LiH₃⁵⁺ as an irregular cluster: a lower bound from the local energy of a combination of Slater functions

An electron moves around these fixed nuclei, with positions (x, y, z) in bohr:
  1: charge 3 at (0.04, 0.03, 0)
  2: charge 1 at (−0.44, −0.29, 0.21)
  3: charge 1 at (−0.82, −0.18, −0.14)
  4: charge 1 at (0.1, −0.41, −0.1)
E is the ground-state energy. In atomic units, without the constant repulsion between the nuclei, H = −∇²/2 + V, where V is the sum over the nuclei of −(charge)/(distance from the nucleus). Write Δ for ∇².
A variational calculation with many Gaussians gives E ≈ −9.364 (computed). The task is to prove a lower bound without a basis set.

Terms that are alike share a coefficient, and are written as sums:
  Σ is over all the nuclei
  Σ_A is over nucleus 1
  Σ_B is over nucleus 2
  Σ_C is over nucleus 3
  Σ_K is over the pair (1, 4), 0.46 apart
  Σ_L is over the pair (2, 3), 0.53 apart
  Σ_M is over the pair (1, 2), 0.61 apart
  Σ_N is over the pair (2, 4), 0.63 apart
Inside a sum, a is the electron's distance from the first nucleus and b from the second. So |∇a| = 1 and Δa = 2/a, and c = ∇a·∇b is the cosine of the angle between the directions to the two nuclei. Also r² = x² + y² + z².

For a positive function P, which may have cusps but no kink across a surface, the local energy of φ = P is
  W = Hφ/φ = V − ΔP/(2P).
For any state ψ, integration by parts gives ⟨ψ|H − W|ψ⟩ = ∫|∇ψ − ψ∇φ/φ|²/2 ≥ 0, so E ≥ inf W (Barta's inequality). If P is a linear combination of fixed functions, W ≥ a given bound is one linear constraint on the coefficients for each point, so the best bound comes from linear programs, and needs no integrals. Only a few constraints are active. Adding a multiple of f to P changes W at the rate ((V − W)f − Δf/2)/P. The sum of these rates, weighted by the active constraints' Lagrange multipliers, is the rate at which the best bound starts to change, so it gives the coefficient's sign. The exception is an f that outgrows P far away, as a negative coefficient would then make P negative. Limits are for ε → 0⁺. Where W diverges, the constraint is that its leading coefficient is not negative, and the rates are those of that coefficient. The rates use the printed coefficients. Multipliers and optimized values are only computed. The multipliers add up to 1, apart from those where W diverges, and negligible ones are left out. “Proved” means that P > 0 and W ≥ the bound were verified for all configurations by interval arithmetic on boxes, with 1/r as a coordinate far away, and with each pole bounded through its coefficient. Proved bounds are rounded down, and the gaps and their percentages come from the bounds and E as printed.

Far away, W tends to −k²/2 if P falls off as exp(−kr), so the bound can only approach E if k ≤ √(−2E) ≈ 4.33. Start with equal orbitals on all the nuclei, P = Σ(exp(−4a)). At a nucleus, W has a pole with coefficient 4/P minus the charge. For one nucleus of each kind:
  nucleus 1: P ≈ 1.275, coefficient 0.137
  nucleus 2: P ≈ 1.286, coefficient 2.110
  nucleus 3: P ≈ 1.171, coefficient 2.416
  nucleus 4: P ≈ 1.263, coefficient 2.167
No pole is negative, and E ≥ −14.9 is proved, which leaves a gap of 5.5 to the computed E. W is lowest at (−0.02, −0.08, 0), 0.13 from nucleus 1, which is constraint (1).

Each new term comes from a scan of simple ones, with exponents and constants sized from the variational calculation. Every candidate in turn is added, with all the coefficients roughly optimized, and is set aside if that fails or makes them very large. One of the rest is picked by how close its bound comes to the computed E, with a penalty for a long formula. The other candidates shown are sampled afterwards, favouring those that gain, but leaving out any that beat it or nearly tie. Pairs of the candidates shown are tried too, though some may be skipped. A pair is kept only if it looks clearly better than those tried that include the term picked and have no tiny coefficient. The search also tries dropping a term that it added earlier. These tries are reported only when they are adopted.

Round 1. About 180 candidates are tried for a term βf, including these:
  f = Σ_K(exp(−2a − 2b)/(a + b)), Δf = Σ_K((−4/(a(a + b)) − 4/(b(a + b)) + 8(1 + c)/(a + b) − 2/(a(a + b)²) − 2/(b(a + b)²) + 8(1 + c)/(a + b)² + 4(1 + c)/(a + b)³) exp(−2a − 2b)).
  f = Σ_K(exp(−3a − 3b)), Δf = Σ_K((−6/a − 6/b + 18 + 18c) exp(−3a − 3b)).
  f = Σ_M(exp(−3.2a − 0.8b)), Δf = Σ_M((−6.4/a − 1.6/b + 0.64(17 + 8c)) exp(−3.2a − 0.8b)).
  f = Σ_N(exp(−0.8a − 3.2b)), Δf = Σ_N((−1.6/a − 6.4/b + 0.64(17 + 8c)) exp(−0.8a − 3.2b)).
  f = Σ_M(exp(−4a − 2b)), Δf = Σ_M((−8/a − 4/b + 20 + 16c) exp(−4a − 2b)).
  f = Σ_N((b − a) exp(−4b)), Δf = Σ_N((−2/a + 2/b − 16 + 8a/b − 16a + 16b + 8c) exp(−4b)).
  f = Σ_L(ab exp(−2a − 2b)), Δf = Σ_L((2a/b + 2b/a − 8a − 8b + 2c + 8ab − 4ac − 4bc + 8abc) exp(−2a − 2b)). It outgrows P far away, so β ≥ 0.
With all the coefficients optimized again:
  f | rate at (1) | best β | bound
  Σ_K(exp(−2a − 2b)/(a + b)) | 16 | 0.22 | −14.3
  Σ_K(exp(−3a − 3b)) | 3.2 | 1.9 | −13.7
  Σ_M(exp(−3.2a − 0.8b)) | 3.8 | 5.6 | −11.3
  Σ_N(exp(−0.8a − 3.2b)) | −2.1 | −0.42 | −14.5
  Σ_M(exp(−4a − 2b)) | 3.6 | 2.5 | −12.5
  Σ_N((b − a) exp(−4b)) | 1.2 | 0.94 | −13.8
  Σ_L(ab exp(−2a − 2b)) | −0.34 | no gain (meaning under about 1% of what is left to gain)
Keep Σ_M(exp(−3.2a − 0.8b)), so that P = Σ(exp(−4a)) + β Σ_M(exp(−3.2a − 0.8b)).
With β = 6, E ≥ −11.33 is proved, which leaves a gap of 2.0.
At the optimum, the active constraint is:
  (1) (0.11, −0.19, −0.1), 0.22 from nucleus 4: multiplier 1

Round 2. About 170 candidates are tried for a term γf, including these:
  f = Σ_A(a exp(−4a)), Δf = Σ_A((2/a − 16 + 16a) exp(−4a)). It outgrows P far away, so γ ≥ 0.
  f = Σ_C(a² exp(−4a)), Δf = Σ_C((6 − 24a + 16a²) exp(−4a)). It outgrows P far away, so γ ≥ 0.
  f = Σ_K((a − b)² exp(−2a − 2b)), Δf = Σ_K((4(a − b)/a − 4(a − b)²/a − 4(a − b)/b − 4(a − b)²/b + 4(1 − c) + 8(1 + c)(a − b)²) exp(−2a − 2b)).
  f = z² exp(−6√(0.2 + r²)), Δf = (2 + 36r²z²/(0.2 + r²) + 6r²z²/((0.2 + r²)√(0.2 + r²)) − 42z²/√(0.2 + r²)) exp(−6√(0.2 + r²)).
  f = Σ_K((a − b) exp(−4a)), Δf = Σ_K((2/a − 2/b − 16 + 8b/a + 16a − 16b + 8c) exp(−4a)).
With all the coefficients optimized again:
  f | rate at (1) | best γ | bound
  Σ_A(a exp(−4a)) | 0.0080 | no gain
  Σ_C(a² exp(−4a)) | −0.053 | no gain
  Σ_K((a − b)² exp(−2a − 2b)) | −0.57 | −3.0 | −10.65
  z² exp(−6√(0.2 + r²)) | −0.014 | −11 | −11.19
  Σ_K((a − b) exp(−4a)) | 1.2 | 0.86 | −10.69
Keep Σ_K((a − b)² exp(−2a − 2b)), so that P = Σ(exp(−4a)) + β Σ_M(exp(−3.2a − 0.8b)) + γ Σ_K((a − b)² exp(−2a − 2b)).
With γ = −3 and β = 7, E ≥ −10.67 is proved, which leaves a gap of 1.3.
At the optimum, the active constraints are:
  (1) (−0.38, −0.34, −0.26), 0.48 from nuclei 2 and 3: multiplier 0.82
  (2) (−0.1, −0.44, −0.11), 0.20 from nucleus 4: multiplier 0.11
  (3) (0.12, 0.07, −0.05), 0.10 from nucleus 1: multiplier 0.07

Round 3. So far k = 4. Try other values in P = Σ(exp(−ka)) + β Σ_M(exp(−0.8ka − 0.2kb)) + γ Σ_K((a − b)² exp(−0.5ka − 0.5kb)), optimizing the coefficients for each:
  k = 3.1: set aside (meaning that the optimization failed, or made a coefficient far larger)
  k = 3.4: −15.35
  k = 3.7: −12.36
  k = 4: −10.65
  k = 4.3: −11.15
So k stays at 4.

Round 4. About 170 candidates are tried for a term δf, including these:
  f = Σ_M(exp(−3a − 3b)), Δf = Σ_M((−6/a − 6/b + 18 + 18c) exp(−3a − 3b)).
  f = Σ_M(exp(−5a − 5b)), Δf = Σ_M((−10/a − 10/b + 50 + 50c) exp(−5a − 5b)).
  f = z exp(−6√(0.5 + r²)), Δf = (36r²z/(0.5 + r²) + 6r²z/((0.5 + r²)√(0.5 + r²)) − 30z/√(0.5 + r²)) exp(−6√(0.5 + r²)).
  f = Σ_K((a + b)² exp(−2a − 2b)), Δf = Σ_K((4(a + b)/a − 4(a + b)²/a + 4(a + b)/b − 4(a + b)²/b + 4(1 + c) − 16(1 + c)(a + b) + 8(1 + c)(a + b)²) exp(−2a − 2b)). It outgrows P far away, so δ ≥ 0.
  f = Σ_B(exp(−4a)), Δf = Σ_B((16 − 8/a) exp(−4a)).
With all the coefficients optimized again:
  f | rates at (1), (2), (3) | weighted sum | best δ | bound
  Σ_M(exp(−3a − 3b)) | −0.055, −0.082, −0.18 | −0.067 | −1.7 | −10.57
  Σ_M(exp(−5a − 5b)) | −0.060, −0.061, −0.079 | −0.061 | −4.8 | −10.40
  z exp(−6√(0.5 + r²)) | −0.0073, −0.0032, 0.00059 | −0.0063 | −38 | −10.47
  Σ_K((a + b)² exp(−2a − 2b)) | 0.35, −0.35, −1.0 | 0.18 | 0.14 | −10.63
  Σ_B(exp(−4a)) | 0.0070, −0.30, −0.41 | −0.056 | no gain
Keep Σ_M(exp(−5a − 5b)), so that P = Σ(exp(−4a)) + β Σ_M(exp(−3.2a − 0.8b)) + γ Σ_K((a − b)² exp(−2a − 2b)) + δ Σ_M(exp(−5a − 5b)).
With δ = −4.8, γ = −2 and β = 8, E ≥ −10.44 is proved, which leaves a gap of 1.1.
At the optimum, the active constraints are:
  (1) (−0.37, −0.36, −0.3), 0.51 from nuclei 3 and 4: multiplier 0.79
  (2) (−0.077, −0.385, −0.093), 0.18 from nucleus 4: multiplier 0.14
  (3) (−0.28, −0.2, 0.11), 0.21 from nucleus 2: multiplier 0.07
  (4) (0.04 + ε, 0.03, 0), on nucleus 1: the coefficient of 1/ε in W, multiplier 0.63

Round 5. About 170 candidates are tried for a term ηf, including these:
  f = x exp(−4√(0.5 + r²))/(0.5 + r²), Δf = (−20x/((0.5 + r²)√(0.5 + r²)) − 10x/(0.5 + r²)² + 16r²x/(0.5 + r²)² + 20r²x/((0.5 + r²)²√(0.5 + r²)) + 8r²x/(0.5 + r²)³) exp(−4√(0.5 + r²)).
  f = Σ_N(a exp(−4b)), Δf = Σ_N((2/a − 8a/b + 16a − 8c) exp(−4b)). It outgrows P far away, so η ≥ 0.
  f = Σ_N((a − b) exp(−4a)), Δf = Σ_N((2/a − 2/b − 16 + 8b/a + 16a − 16b + 8c) exp(−4a)).
  f = Σ_N((a − b)² exp(−2a − 2b)), Δf = Σ_N((4(a − b)/a − 4(a − b)²/a − 4(a − b)/b − 4(a − b)²/b + 4(1 − c) + 8(1 + c)(a − b)²) exp(−2a − 2b)).
  f = Σ_M(ab exp(−3a − 3b)), Δf = Σ_M((2a/b + 2b/a − 6a(2 + c) − 6b(2 + c) + 2c + 18ab(1 + c)) exp(−3a − 3b)).
  f = Σ_K(exp(−2a − 2b)/(a + b)).
  f = x exp(−4√(0.2 + r²))/(0.2 + r²), Δf = (−20x/((0.2 + r²)√(0.2 + r²)) − 10x/(0.2 + r²)² + 16r²x/(0.2 + r²)² + 20r²x/((0.2 + r²)²√(0.2 + r²)) + 8r²x/(0.2 + r²)³) exp(−4√(0.2 + r²)).
With all the coefficients optimized again:
  f | rates at (1), (2), (3), (4) | weighted sum | best η | bound
  x exp(−4√(0.5 + r²))/(0.5 + r²) | −0.064, −0.017, −0.071, −0.0024 | −0.059 | −1.5 | −10.32
  Σ_N(a exp(−4b)) | −0.13, −0.21, −0.49, −0.052 | −0.20 | no gain
  Σ_N((a − b) exp(−4a)) | 0.34, 0.64, 0.39, −0.0071 | 0.38 | 0.58 | −10.26
  Σ_N((a − b)² exp(−2a − 2b)) | −0.17, −0.079, −0.13, −0.0016 | −0.16 | −1.9 | −10.25
  Σ_M(ab exp(−3a − 3b)) | 0.045, 0.014, −0.0051, −0.017 | 0.026 | 1.9 | −10.37
  Σ_K(exp(−2a − 2b)/(a + b)) | −0.41, 1.2, −0.59, 0.18 | −0.084 | no gain
  x exp(−4√(0.2 + r²))/(0.2 + r²) | −0.12, −0.083, −0.42, −0.017 | −0.15 | −0.27 | −10.37
Keep Σ_N((a − b)² exp(−2a − 2b)), so that P = Σ(exp(−4a)) + β Σ_M(exp(−3.2a − 0.8b)) + γ Σ_K((a − b)² exp(−2a − 2b)) + δ Σ_M(exp(−5a − 5b)) + η Σ_N((a − b)² exp(−2a − 2b)).
With η = −2, δ = −3, γ = −1.7 and β = 4.7, E ≥ −10.26 is proved, which leaves a gap of 0.90.
At the optimum, the active constraints are:
  (1) (−0.39, −0.11, −0.32), 0.47 from nucleus 3: multiplier 0.68
  (2) (0.084, −0.264, −0.241), 0.20 from nucleus 4: multiplier 0.28
  (3) (−0.29, −0.15, 0.11), 0.23 from nucleus 2: multiplier 0.04
  (4) (0.04 + ε, 0.03, 0), on nucleus 1: the coefficient of 1/ε in W, multiplier 1.6

Round 6. About 170 candidates are tried for a term ζf, including these:
  f = z exp(−6√(0.2 + r²)), Δf = (36r²z/(0.2 + r²) + 6r²z/((0.2 + r²)√(0.2 + r²)) − 30z/√(0.2 + r²)) exp(−6√(0.2 + r²)).
  f = Σ_B(a exp(−6a)), Δf = Σ_B((2/a − 24 + 36a) exp(−6a)).
  f = Σ_B(a exp(−10a)), Δf = Σ_B((2/a − 40 + 100a) exp(−10a)).
  f = Σ_L((a − b) exp(−4a)), Δf = Σ_L((2/a − 2/b − 16 + 8b/a + 16a − 16b + 8c) exp(−4a)).
With all the coefficients optimized again:
  f | rates at (1), (2), (3), (4) | weighted sum | best ζ | bound
  z exp(−6√(0.2 + r²)) | −0.047, −0.060, 0.026, 0 | −0.048 | −6.7 | −10.10
  Σ_B(a exp(−6a)) | −0.010, −0.059, 0.32, −0.012 | −0.030 | no gain
  Σ_B(a exp(−10a)) | −0.039, −0.013, 0.17, −0.0010 | −0.025 | −1.1 | −10.23
  Σ_L((a − b) exp(−4a)) | 0.25, 0.087, −0.42, 0.019 | 0.21 | 0.29 | −10.20
Keep z exp(−6√(0.2 + r²)), so that P = Σ(exp(−4a)) + β Σ_M(exp(−3.2a − 0.8b)) + γ Σ_K((a − b)² exp(−2a − 2b)) + δ Σ_M(exp(−5a − 5b)) + η Σ_N((a − b)² exp(−2a − 2b)) + ζz exp(−6√(0.2 + r²)).
With ζ = −7, η = −1.6, δ = −3, γ = −1.9 and β = 5.5, E ≥ −10.11 is proved, which leaves a gap of 0.75.

So far, P = Σ(exp(−4a)) + 5.5 Σ_M(exp(−3.2a − 0.8b)) − 1.9 Σ_K((a − b)² exp(−2a − 2b)) − 3 Σ_M(exp(−5a − 5b)) − 1.6 Σ_N((a − b)² exp(−2a − 2b)) − 7z exp(−6√(0.2 + r²))
gives E ≥ −10.11. The gap is 8.0% of the binding energy, −E.

The search went further. Those steps are left out, as each gained little or was not proved, but they did lead to a better bound. The best one proved is E ≥ −10.04, which leaves a gap of 0.68, and comes from
  P = Σ(exp(−4a)) + 6 Σ_M(exp(−3.2a − 0.8b)) − 1.9 Σ_K((a − b)² exp(−2a − 2b)) − 3.9 Σ_M(exp(−5a − 5b)) − 1.2 Σ_N((a − b)² exp(−2a − 2b)) − 6z exp(−6√(0.2 + r²)) + 0.6 Σ_M((b² − a²) exp(−6b)).